The low levels of He₂H⁴⁺ as a bent triatomic

Nuclei 1–3, of charges 2, 1, 2, are fixed in the xy plane with R₁₂ = 4, R₂₃ = 6 and an angle of 45° at 2, which the x axis bisects. An electron in ℝ³, at distances r₁, r₂, r₃ from them, has H = −½Δ − 2/r₁ − 1/r₂ − 2/r₃ in atomic units. Which levels lie below −1.125, and in what order?

Bounds are rounded outwards (lower ones down, upper ones up). Gaps come from the printed bounds.

The point group is Cs, and no two sites are equivalent. Its 2 symmetry sectors are named here by a function that belongs to each, about the centroid, (s) being the invariant one. The second level of (s) is called 2(s). One s orbital on each of the 3 sites spans 3×(s), and the 9 p orbitals span 6×(s) and 3×(z).

The table gives the distances Rᵢⱼ and, from their unrounded values, the potential of the other charges Zⱼ and ⟨H⟩ (rounded up) in each nucleus's own 1s orbital.
site | to 1 | to 2 | to 3 | Σ Zⱼ/Rᵢⱼ | 1s energy
1 | 0 | 4 | 4.25 | 0.721 | −2.72
2 | 4 | 0 | 6 | 0.833 | −1.33
3 | 4.25 | 6 | 0 | 0.637 | −2.63

By Birman–Schwinger, the levels below −(1.5)²/2 are as many as the eigenvalues above 1.5 of Σ ZᵢPᵢₙ/n, where Zᵢ is site i's charge and Pᵢₙ projects on its shell n of Sturmians (hydrogen orbitals with exponent 1.5) in the inner product of −½Δ + 1.125. Past shell N, replacing 1/n by 0 can only lower that count, and by 1/(N+1) only raise it. The larger count is finite once 5/(N+1) < 1.5, from N = 3 on. Interval arithmetic gives these numbers of levels in each sector, and of states in all:
N | (s) | (z) | states | time
2 | ≥2 | ≥0 | ≥2 | 5 ms
3 | 2–11 | 0–3 | 2–14 | 20 ms
4 | 3–9 | 0–2 | 3–11 | 20 ms
6 | 4–6 | 1 | 5–7 | 30 ms
8 | 5 | 1 | 6 | 0.1 s
So exactly 6 states, not counting spin, lie below −1.125.

Moving the exponent from 1.5 until a count changes encloses each level E.
level | N=4 (90 ms) | N=8 (0.5 s) | N=12 (7.1 s) | functions | last gap/(−E)
1(s) | [−3.39, −2.10] | [−2.86, −2.55] | [−2.78, −2.65] | 1092 | 5%
2(s) | [−3.39, −2.04] | [−2.81, −2.42] | [−2.71, −2.55] | 1092 | 6%
3(s) | [−1.67, −1.20] | [−1.462, −1.392] | [−1.441, −1.415] | 1092 | 2%
4(s) | [−1.55, −1.03] | [−1.381, −1.316] | [−1.363, −1.340] | 1092 | 2%
5(s) | [−1.38, −0.88] | [−1.192, −1.146] | [−1.181, −1.167] | 1092 | 1%
1(z) | [−1.34, −1.01] | [−1.227, −1.206] | [−1.2219, −1.2171] | 858 | 0.4%
Of 5 pairs of levels in different sectors, these columns order 2, 5 and 5. N = 12 proves (1(s), 2(s), overlapping) < 3(s) < 4(s) < 1(z) < 5(s).

The counts are also what Lehmann's method needs. If (H−λ)(H+1.125) is negative on the span of m independent trial functions of a sector, the top m of its counted levels lie above λ. With Ritz's upper bounds, even-tempered s, p, d and f Gaussians of that symmetry give
1(s) in [−2.723278, −2.723222], 2(s) in [−2.639704, −2.639645], 3(s) in [−1.43021, −1.42976], 4(s) in [−1.35397, −1.35319] and 5(s) in [−1.1818, −1.1754] (321 functions, 3.1 s).
Taking the better of each pair of bounds, 1(s) < 2(s) < 3(s) < 4(s) < 1(z) < 5(s).

The first excitation, to 2(s), costs between 0.0835 and 0.0837.

With all lengths times 0.5, N = 12 gives 1(s) in [−3.558, −3.529], 2(s) in [−3.187, −3.139], 3(s) in [−2.0938, −2.0843], 4(s) in [−1.596, −1.585], 1(z) in [−1.7636, −1.7623] and 5(s) in [−1.545, −1.528]. So on the way 4(s) crosses 1(z).